Ground-state phase diagram of the 4-state Potts model on the close-packed bilayer

The infinite close-packed bilayer consists of the integer points (x, y, z) with z = 0 or 1 and x − y ≡ z mod 3, with metric R² = x² + xy + y² + 2z². Each site has one of 4 colours s, and H = Σ J δ(sᵢ, sⱼ), counting each pair once, with couplings labelled by symmetry class.

class | R² | example | pairs per site
1 | 3 | (0,0,0) to (1,1,0), Δz = 0 | 3
1′ | 3 | (0,0,0) to (1,0,1), Δz = ±1 | 3/2
3 | 9 | (0,0,0) to (3,0,0), Δz = 0 | 3

Bound the ground-state energy per site, E₀, for all real J₁, J₁′ and J₃.

With spatial averages P = ⟨δ(sᵢ, sⱼ)⟩, the energy per site is E = 3J₁P₁ + (3/2)J₁′P₁′ + 3J₃P₃. An inequality that holds in every state of a small cluster can be averaged over all the cluster's symmetry images. That makes it a linear constraint on these moments in any configuration, periodic or not. Below, a, b, c, … are the values on a cluster's sites, in order, and brackets give the classes of their pairs.

On the triangle a (0,0,0), b (3,0,0), c (1,1,0) [ac, bc in class 1; ab in 3], weights 1, 1, −1 give ⟨Σ N²⟩ = 3 − 4P₁ + 2P₃ ≥ 1, or L₁ = 1 − 2P₁ + P₃ ≥ 0. Here N is the total weight of the sites of one colour, and 4 integers with a given sum have the least Σ N² when as equal as possible.
On the equilateral triangle a (0,0,0), b (1,1,0), c (1,0,1) [ab in 1; ac, bc in 1′], weights 1, 1, −1 give ⟨Σ N²⟩ = 3 + 2P₁ − 4P₁′ ≥ 1, or L₂ = 1 + P₁ − 2P₁′ ≥ 0.
On the centred triangle a (0,0,0), b (3,0,0), c (1,1,0), d (0,3,0) [ac, bc, cd in 1; ab, ad, bd in 3], weights 1, 1, −1, 1 give ⟨Σ N²⟩ = 4 − 6P₁ + 6P₃ ≥ 1+1, or L₃ = 1 − 3P₁ + 3P₃ ≥ 0.
On the regular tetrahedron a (2,−1,0), b (0,0,0), c (1,1,0), d (1,0,1) [ab, ac, bc in 1; ad, bd, cd in 1′], weights 1, 1, 1, −1 give ⟨Σ N²⟩ = 4 + 6P₁ − 6P₁′ ≥ 1+1, or L₄ = 1 + 3P₁ − 3P₁′ ≥ 0.
On (0,0,0), (3,0,0), (1,0,1) [ac in 1′; bc in a further class 2, with R² = 6; ab in 3], weights 1, −1, 1 give ⟨Σ N²⟩ = 3 + 2P₁′ − 2P₃ − 2P₂ ≥ 1, or 1 + P₁′ − P₃ − P₂ ≥ 0. On the regular octahedron a (0,0,0), b (1,1,0), c (−1,2,0), d (1,0,1), e (−1,1,1), f (0,2,1) [ab, ac, bc, de, df, ef in 1; ad, ae, bd, bf, ce, cf in 1′; af, be, cd in 2], unit weights give ⟨Σ N²⟩ = 6 + 12P₁ + 12P₁′ + 6P₂ ≥ 4+4+1+1, or −2 + 6P₁ + 6P₁′ + 3P₂ ≥ 0. Adding these two with weights 3 and 1 cancels P₂ and leaves L₅ = 1 + 6P₁ + 9P₁′ − 3P₃ ≥ 0.
On (0,0,0), (3,0,0), (1,0,1) [ac in 1′; bc in 2; ab in 3], weights −1, 1, 1 give ⟨Σ N²⟩ = 3 − 2P₁′ − 2P₃ + 2P₂ ≥ 1, or 1 − P₁′ − P₃ + P₂ ≥ 0. On a (2,−1,0), b (0,0,0), c (−2,1,0), d (0,3,0), e (1,0,1), f (−1,1,1) [ab, bc, ef in 1; ae, be, bf, cf in 1′; bd in 3; af, ce, de, df in a further class 3′, with R² = 9; ac, ad, cd in a further class 4, with R² = 12], weights 1, 2, 1, −1, −1, −1 give ⟨Σ N²⟩ = 9 + 10P₁ − 12P₁′ − 4P₃ − 2P₄ ≥ 1, or 4 + 5P₁ − 6P₁′ − 2P₃ − P₄ ≥ 0. On a (2,−1,0), b (0,0,0), c (1,1,0), d (−1,2,0), e (0,−1,1), f (1,0,1), g (2,1,1) [ab, ac, bc, bd, cd, ef, fg in 1; af, be, bf, cf, cg in 1′; ae, ag, df in 2; ad in 3; bg, ce, de, dg in 3′; eg in 4], weights −2, −1, −1, 1, 1, 2, 1 give ⟨Σ N²⟩ = 13 + 14P₁ − 20P₁′ − 4P₃ − 4P₂ + 2P₄ ≥ 1, or 6 + 7P₁ − 10P₁′ − 2P₃ − 2P₂ + P₄ ≥ 0. Adding these three with weights 2, 1 and 1 cancels P₂ and P₄ and leaves 12 + 12P₁ − 18P₁′ − 6P₃ ≥ 0, or L₆ = 2 + 2P₁ − 3P₁′ − P₃ ≥ 0.

These, with the obvious P₁ ≥ 0, P₁′ ≥ 0, P₃ ≥ 0 and 1 − P₃ ≥ 0, enclose a polytope with 13 vertices. As E is linear, its least value at a vertex bounds E₀ from below.

vertex | k with Lₖ = 0 | P₁ | P₁′ | P₃ | E
I | 1, 2, 6 | 1 | 1 | 1 | (6J₁ + 3J₁′ + 6J₃)/2
II | 1 | 1 | 0 | 1 | 3J₁ + 3J₃
III | 2, 3, 4 | 1/3 | 2/3 | 0 | J₁ + J₁′
IV | 5 | 1/3 | 0 | 1 | J₁ + 3J₃
V | 3 | 1/3 | 0 | 0 | J₁
VI | 4, 6 | 0 | 1/3 | 1 | (J₁′ + 6J₃)/2
VII | 5 | 0 | 2/9 | 1 | (J₁′ + 9J₃)/3
VIII | 1, 2, 3 | 2/3 | 5/6 | 1/3 | (8J₁ + 5J₁′ + 4J₃)/4
IX | 1, 3 | 2/3 | 0 | 1/3 | 2J₁ + J₃
X | 2, 4, 6 | 1/3 | 2/3 | 2/3 | J₁ + J₁′ + 2J₃
XI | 4 | 0 | 1/3 | 0 | J₁′/2
XII | 5 | 0 | 0 | 1/3 | J₃
XIII | – | 0 | 0 | 0 | 0

Periodic structures realize these:
I: colour 1 everywhere.
II: colour 1 where z ≡ 1 mod 2; otherwise colour 2 (2-site cell).
III: colour 1 where x − y ≡ 0, 1 mod 9; colour 2 for 3, 4; otherwise colour 3 (6-site cell).
IV: colour 1 where 3x + z ≡ 1 mod 9; colour 2 for 6; colour 3 for 0, 3; otherwise colour 4 (6-site cell).
V: colour 1 where x − y ≡ 1 mod 9; colour 2 for 6; colour 3 for 3, 7; otherwise colour 4 (6-site cell).
VI: colour 1 where x ≡ 0 mod 3; colour 2 for 1; otherwise colour 3 (6-site cell).
VII: colour 1 where 3x + z ≡ 1 mod 9; colour 2 for 6; colour 3 for 0, 4; otherwise colour 4 (6-site cell).
VIII: colour 1 where x − y − z ≡ 0, 1 mod 4; otherwise colour 2 (8-site cell).
IX: colour 1 where x − y ≡ 1, 4 mod 12; colour 2 for 7, 10; colour 3 for 0, 9; otherwise colour 4 (8-site cell).
X: colour 1 where y ≡ 0, 1 mod 4; otherwise colour 2 (8-site cell).
XI: colour 1 at (0,0,0), (2,1,1); colour 2 at (3,0,0), (0,2,1); colour 3 at (0,3,0), (1,3,1); otherwise colour 4, with periods (2,2,0), (−2,4,0) (8-site cell).
XII: colour 1 where y + 2z ≡ 0 mod 4; colour 2 for 3; colour 3 for 2; otherwise colour 4 (8-site cell).
XIII: colour 1 at (0,0,0), (0,2,1); colour 2 at (0,3,0), (2,1,1); colour 3 at (3,0,0), (1,0,1); otherwise colour 4, with periods (2,2,0), (−2,4,0) (8-site cell).

As all 13 are realized, the bound is always exact. A realized vertex is a ground state wherever no adjacent vertex (in brackets) is lower, for example:
VII: 3J₁ ≥ J₁′ (IV), J₁′ ≥ 0 (VI), J₁′ + 6J₃ ≤ 0 (XII).
VIII: 4J₁ + J₁′ + 8J₃ ≥ 0 (I), 4J₁ + J₁′ + 4J₃ ≤ 0 (III), J₁′ ≤ 0 (IX).
IX: J₁ + 2J₃ ≥ 0 (II), J₁ + J₃ ≤ 0 (V), J₁′ ≥ 0 (VIII).
X: 4J₁ + J₁′ + 2J₃ ≥ 0 (I), J₃ ≤ 0 (III), 2J₃ ≥ 2J₁ + J₁′ (VI).
XI: 2J₁ + J₁′ ≥ 0 (III), J₃ ≥ 0 (VI), J₁′ ≤ 0 (XIII).
XII: J₁ + 2J₃ ≥ 0 (IV), J₁′ + 6J₃ ≥ 0 (VII), J₃ ≤ 0 (XIII).
XIII: J₁ ≥ 0 (V), J₁′ ≥ 0 (XI), J₃ ≥ 0 (XII).

The last table starts from the box in which each moment has its own range, and admits the Lₖ by cluster size. It counts the region's vertices and those that a structure realizes. The searches whose results were kept took 0.2 s.

inequalities | vertices | realized | relative volume
none | 8 | 3 | 2.18
up to 3 sites | 8 | 3 | 1.14
up to 4 sites | 11 | 9 | 1.03
up to 6 sites | 13 | 12 | 1.01
up to 7 sites | 13 | 13 | 1.00